Three-spin clusters in a Heisenberg magnet on the complete graph of five sites

Site i has spin sᵢ and spin vector Sᵢ (ħ = 1). Enclose the lowest eigenvalue E₀ of
  (a) H = 2S₁·S₂ + 2S₁·S₃ + S₁·S₄ + S₁·S₅ + 2S₂·S₃ + S₂·S₄ + S₂·S₅ + S₃·S₄ + S₃·S₅ + 2S₄·S₅, with all spins 1/2
  (b) H = 3S₁·S₂ + 4S₁·S₃ + 3S₁·S₄ + 4S₁·S₅ + S₂·S₃ + S₂·S₄ + 3S₂·S₅ + S₃·S₄ + 4S₃·S₅ + 3S₄·S₅, with all spins 1/2

Bounds are rounded outwards (lower ones down, upper ones up). Percentages come from the rounded numbers as printed.

(a) Giving each term its own lowest eigenvalue, E₀ ≥ −21/2. On the doublets of three spins ½, the swaps 2Sᵢ·Sⱼ + ½ act as reflections in mirrors 60° apart. So a cluster with couplings u, v, w has the levels −(u + v + w)/4 ± R/2, with R² = u² + v² + w² − uv − uw − vw, and a quartet at (u + v + w)/4. Split H into these parts:
  (5/3)S₁·S₂ + (5/3)S₁·S₃ + (5/3)S₂·S₃ has R² = 25/9 + 25/9 + 25/9 − 25/9 − 25/9 − 25/9 = 0, minimum −5/4
  (1/6)S₁·S₂ + (1/6)S₁·S₄ + (1/6)S₂·S₄ has R² = 1/36 + 1/36 + 1/36 − 1/36 − 1/36 − 1/36 = 0, minimum −1/8
  (1/6)S₁·S₂ + (1/6)S₁·S₅ + (1/6)S₂·S₅ has R² = 0, minimum −1/8
  (1/6)S₁·S₃ + (1/6)S₁·S₄ + (1/6)S₃·S₄ has R² = 0, minimum −1/8
  (1/6)S₁·S₃ + (1/6)S₁·S₅ + (1/6)S₃·S₅ has R² = 0, minimum −1/8
  (2/3)S₁·S₄ + (2/3)S₁·S₅ + (2/3)S₄·S₅ has R² = 4/9 + 4/9 + 4/9 − 4/9 − 4/9 − 4/9 = 0, minimum −1/2
  (1/6)S₂·S₃ + (1/6)S₂·S₄ + (1/6)S₃·S₄ has R² = 0, minimum −1/8
  (1/6)S₂·S₃ + (1/6)S₂·S₅ + (1/6)S₃·S₅ has R² = 0, minimum −1/8
  (2/3)S₂·S₄ + (2/3)S₂·S₅ + (2/3)S₄·S₅ has R² = 0, minimum −1/2
  (2/3)S₃·S₄ + (2/3)S₃·S₅ + (2/3)S₄·S₅ has R² = 0, minimum −1/2
The shared terms add up: 5/3 + 1/6 + 1/6 = 2 for S₁·S₂, S₁·S₃, S₂·S₃; 1/6 + 1/6 + 2/3 = 1 for S₁·S₄, S₂·S₄, S₁·S₅, S₂·S₅, S₃·S₄, S₃·S₅; 2/3 + 2/3 + 2/3 = 2 for S₄·S₅. So E₀ ≥ −7/2 = −3.5.

For an upper bound, take the state with
  the singlets S₂·S₃ = S₄·S₅ = −3/4
  S₁ᶻ = 1/2
A bond between separate factors of the state gives ⟨Sᵢᶻ⟩⟨Sⱼᶻ⟩. This gives ⟨H⟩ = 2·(−3/4) + 2·(−3/4) = −3.

Hence −3.5 ≤ E₀ ≤ −3, a gap of 17% of the trial energy's depth below the spectrum's mean (at 0). Numerically (uncertified) E₀ ≈ −3.0000, so the lower bound has all of the slack.

(b) Term by term, E₀ ≥ −81/4. Split H into these parts:
  S₁·S₂ + S₁·S₃ + S₂·S₃ has R² = 1 + 1 + 1 − 1 − 1 − 1 = 0, minimum −3/4
  (1/2)S₁·S₂ + (1/2)S₁·S₄ + (1/2)S₂·S₄ has R² = 1/4 + 1/4 + 1/4 − 1/4 − 1/4 − 1/4 = 0, minimum −3/8
  (3/2)S₁·S₂ + (3/2)S₂·S₅ has R² = 9/4 + 9/4 − 9/4 = 9/4, minimum −3/2
  (3/4)S₁·S₃ + (3/4)S₁·S₄ + (3/4)S₃·S₄ has R² = 9/16 + 9/16 + 9/16 − 9/16 − 9/16 − 9/16 = 0, minimum −9/16
  (9/4)S₁·S₃ + (9/4)S₁·S₅ + (9/4)S₃·S₅ has R² = 81/16 + 81/16 + 81/16 − 81/16 − 81/16 − 81/16 = 0, minimum −27/16
  (7/4)S₁·S₄ + (7/4)S₁·S₅ + (7/4)S₄·S₅ has R² = 49/16 + 49/16 + 49/16 − 49/16 − 49/16 − 49/16 = 0, minimum −21/16
  S₂·S₅ + S₃·S₅ has R² = 1 + 1 − 1 = 1, minimum −1
  (1/2)S₂·S₄ + (1/2)S₂·S₅ + (1/2)S₄·S₅ has R² = 0, minimum −3/8
  (1/4)S₃·S₄ + (3/4)S₃·S₅ + (3/4)S₄·S₅ has R² = 1/16 + 9/16 + 9/16 − 3/16 − 3/16 − 9/16 = 1/4, minimum −11/16
Here 1 + 1/2 + 3/2 = 3 for S₁·S₂; 1 + 3/4 + 9/4 = 4 for S₁·S₃; 1/2 + 3/4 + 7/4 = 3 for S₁·S₄; 1/2 + 1/2 = 1 for S₂·S₄; 3/2 + 1 + 1/2 = 3 for S₂·S₅; 3/4 + 1/4 = 1 for S₃·S₄; 9/4 + 7/4 = 4 for S₁·S₅; 9/4 + 1 + 3/4 = 4 for S₃·S₅; 7/4 + 1/2 + 3/4 = 3 for S₄·S₅. So E₀ ≥ −33/4 = −8.25.

For an upper bound, take 3a + 3b + 2c, where a = (1,2)(3,5), b = (1,3)(4,5), c = (1,4)(2,5) are products of singlets (↑↓ − ↓↑)/√2, with the free spin up. Between two of them, Sᵢ·Sⱼ is −3/4 or 3/4 times the overlap if their bonds link i to j in an odd or even number of steps, and otherwise 0. So
  ⟨a|H|a⟩ = (3/4)(−3 − 4) = −21/4
  ⟨a|b⟩ = 1/4, ⟨a|H|b⟩ = (3/16)(−3 − 4 − 3 + 4 + 1 + 1 − 3 + 1 − 4 − 3) = −39/16
  ⟨a|c⟩ = 1/4, ⟨a|H|c⟩ = (3/16)(−3 − 4 − 3 + 4 + 1 + 1 − 3 + 1 − 4 − 3) = −39/16
  ⟨b|H|b⟩ = (3/4)(−4 − 3) = −21/4
  ⟨b|c⟩ = 1/4, ⟨b|H|c⟩ = (3/16)(−3 − 4 − 3 + 4 + 1 + 1 − 3 + 1 − 4 − 3) = −39/16
  ⟨c|H|c⟩ = (3/4)(−3 − 3) = −9/2
and ⟨H⟩ = [9·(−21/4) + 18·(−39/16) + 12·(−39/16) + 9·(−21/4) + 12·(−39/16) + 4·(−9/2)]/[9 + 18·(1/4) + 12·(1/4) + 9 + 12·(1/4) + 4] = −1719/260 ≤ −6.6115.

Hence −8.25 ≤ E₀ ≤ −6.6115, a gap of 25% of the trial energy's depth below the spectrum's mean (at 0). Numerically E₀ ≈ −6.6360, so the lower bound has 99% of the slack.